A wire network of seven cells at flux 3/8 per square

· 1 1 1 ·
2 1 3 4 ·
5 3 3 3 6
5 3 7 · ·

Equal digits mark the unit squares of one cell, and thin wires follow the cells' outlines. With f = 3/8 flux quanta per square, bound the lowest eigenvalue λ of (−i d/ds − a)², where a is the vector potential along a wire and junctions are Kirchhoff. In a superconductor, λ sets the Little–Parks shift of Tc.

Bounds are rounded outwards (lower ones down, upper ones up). Percentages come from the printed bounds.

From the picture's lower left corner, the junctions are at A(1, 3), B(3, 3), C(4, 3), D(0, 2), E(1, 2), F(4, 2), G(3, 1), H(4, 1), I(1, 0), J(2, 0). A ring of length P whose flux is δ from an integer costs at least (2πδ/P)². Share out each wire's kinetic energy among rings:

cells enclosed | wires | P | flux | level | share | share×level ≥
1 | AC AE BC BE | 10 | 3/2 | π²/100 | 1/4 | 0.0246
2 | AD AE DE | 4 | 3/8 | 9π²/256 | 1/4 | 0.0867
4 | BC BF CF | 4 | 3/8 | 9π²/256 | 1/4 | 0.0867
5 | DE DI EI | 6 | 3/4 | π²/144 | 1/4 | 0.0171
6 | FH FH′ | 4 | 3/8 | 9π²/256 | 1/4 | 0.0867
7 | GJ GJ′ | 4 | 3/8 | 9π²/256 | 1/4 | 0.0867
1, 2, 5 | AC AD BC BE DI EI | 16 | 21/8 | 9π²/4096 | 1/4 | 0.0054
3, 4, 7 | BC BE CF EI FH GH GJ IJ | 12 | 21/8 | π²/256 | 1/4 | 0.0096
3, 6, 7 | BE BF EI FH′ GH GJ IJ | 14 | 21/8 | 9π²/3136 | 1/4 | 0.0070
1, 3, 4, 5 | AC AE CF DE DI FH GH GJ′ IJ | 16 | 9/2 | π²/256 | 1/2 | 0.0192

No wire's shares may exceed 1 in all, and each wire collects share×level from every ring through it. The phase θ is for later.

wire | cells beside it | ℓ | θ = 2πf∫x dy | share used | cost per probability
AC | 1 | 5 | −9π/4 | 1 | 0.0246 + 0.0054 + 0.0192 = 0.0492
AD | 2 | 2 | 0 | 1/2 | 0.0867 + 0.0054 = 0.0921
AE | 1, 2 | 1 | −3π/4 | 1 | 0.0246 + 0.0867 + 0.0192 = 0.1305
BC | 1, 4 | 1 | 0 | 1 | 0.0246 + 0.0867 + 0.0054 + 0.0096 = 0.1263
BE | 1, 3 | 3 | −3π/2 | 1 | 0.0246 + 0.0054 + 0.0096 + 0.0070 = 0.0466
BF | 3, 4 | 2 | −9π/4 | 1/2 | 0.0867 + 0.0070 = 0.0937
CF | 4 | 1 | −3π | 1 | 0.0867 + 0.0096 + 0.0192 = 0.1155
DE | 2, 5 | 1 | 0 | 1 | 0.0867 + 0.0171 + 0.0192 = 0.1230
DI | 5 | 3 | 0 | 1 | 0.0171 + 0.0054 + 0.0192 = 0.0417
EI | 3, 5 | 2 | −3π/2 | 1 | 0.0171 + 0.0054 + 0.0096 + 0.0070 = 0.0391
FH | 3, 6 | 1 | −3π | 1 | 0.0867 + 0.0096 + 0.0192 = 0.1155
FH′ | 6 | 3 | −15π/4 | 1/2 | 0.0867 + 0.0070 = 0.0937
GH | 3 | 1 | 0 | 1 | 0.0096 + 0.0070 + 0.0192 = 0.0358
GJ | 7 | 2 | −9π/4 | 3/4 | 0.0867 + 0.0096 + 0.0070 = 0.1033
GJ′ | 3, 7 | 2 | −3π/2 | 3/4 | 0.0867 + 0.0192 = 0.1059
IJ | 3 | 1 | 0 | 1 | 0.0096 + 0.0070 + 0.0192 = 0.0358

The cheapest wire bounds the whole, so λ ≥ 0.0358, set by GH and IJ. From above, London's trial state has constant modulus. If its phase winds (2, 0, 2, 0, 1, 0, 0) times around the cells, its loop currents 2πj obey Kirchhoff's equations, with lengths as resistances and winding − flux as the source:

10j₁ − j₂ − 3j₃ − j₄ = 2 − 3/2
−j₁ + 4j₂ − j₅ = −3/8
−3j₁ + 12j₃ − 2j₄ − 2j₅ − j₆ − 2j₇ = 2 − 15/8
−j₁ − 2j₃ + 4j₄ = −3/8
−j₂ − 2j₃ + 6j₅ = 1 − 3/4
−j₃ + 4j₆ = −3/8
−2j₃ + 4j₇ = −3/8

Thus j ≈ (0.0254, −0.0822, −0.0219, −0.0984, 0.0207, −0.0992, −0.1047), and Σj×(right side) ≈ 0.1593. Times 4π², over the total length 31, this gives λ ≤ 0.2029. The windings (2, 0, 2, 0, 1, 1, 0) give the next-lowest value, 0.2789.

Solving on each wire gives an exact count. The levels below k² number Σ⌊kℓ/π⌋ plus the negative pivots of the Hermitian matrix with diagonal Σ cot kℓ and off-diagonals −Σexp(iθ)/sin kℓ.

Here every kℓ is below π, so only the pivots count.

k | pivots, A to J | count
0.3932 | 2.99, 3.82, 2.23, 3.04, 2.40, 3.56, 4.41, 2.57, 1.83, 0.0022 | 0
0.3933 | 2.99, 3.82, 2.23, 3.03, 2.40, 3.55, 4.41, 2.56, 1.83, −0.0068 | 1

The count gives 0.154606 ≤ λ ≤ 0.154685. The rings reach 23% of that upper bound, and London's exceeds it by 31%.

The three methods at this and other fields:

flux f | rings' bound, best shares | λ | London's bound | windings
1/20 | 0.0219 | 0.0429 to 0.0430 | 0.0449 | (0, 0, 0, 0, 0, 0, 0)
1/10 | 0.0289 | 0.0507 to 0.0508 | 0.0549 | (0, 0, 1, 0, 0, 0, 0)
1/5 | 0.0246 | 0.0852 to 0.0853 | 0.121 | (1, 0, 1, 0, 1, 0, 0)
3/10 | 0.0495 | 0.132 to 0.133 | 0.156 | (1, 0, 2, 0, 1, 0, 0)
3/8 | 0.0377 | 0.154606 to 0.154685 | 0.203 | (2, 0, 2, 0, 1, 0, 0)
2/5 | 0.0346 | 0.154 to 0.155 | 0.237 | (2, 0, 2, 0, 1, 0, 0)
1/2 | 0.0553 | 0.160 to 0.161 | 0.323 | (2, 0, 2, 1, 1, 1, 1)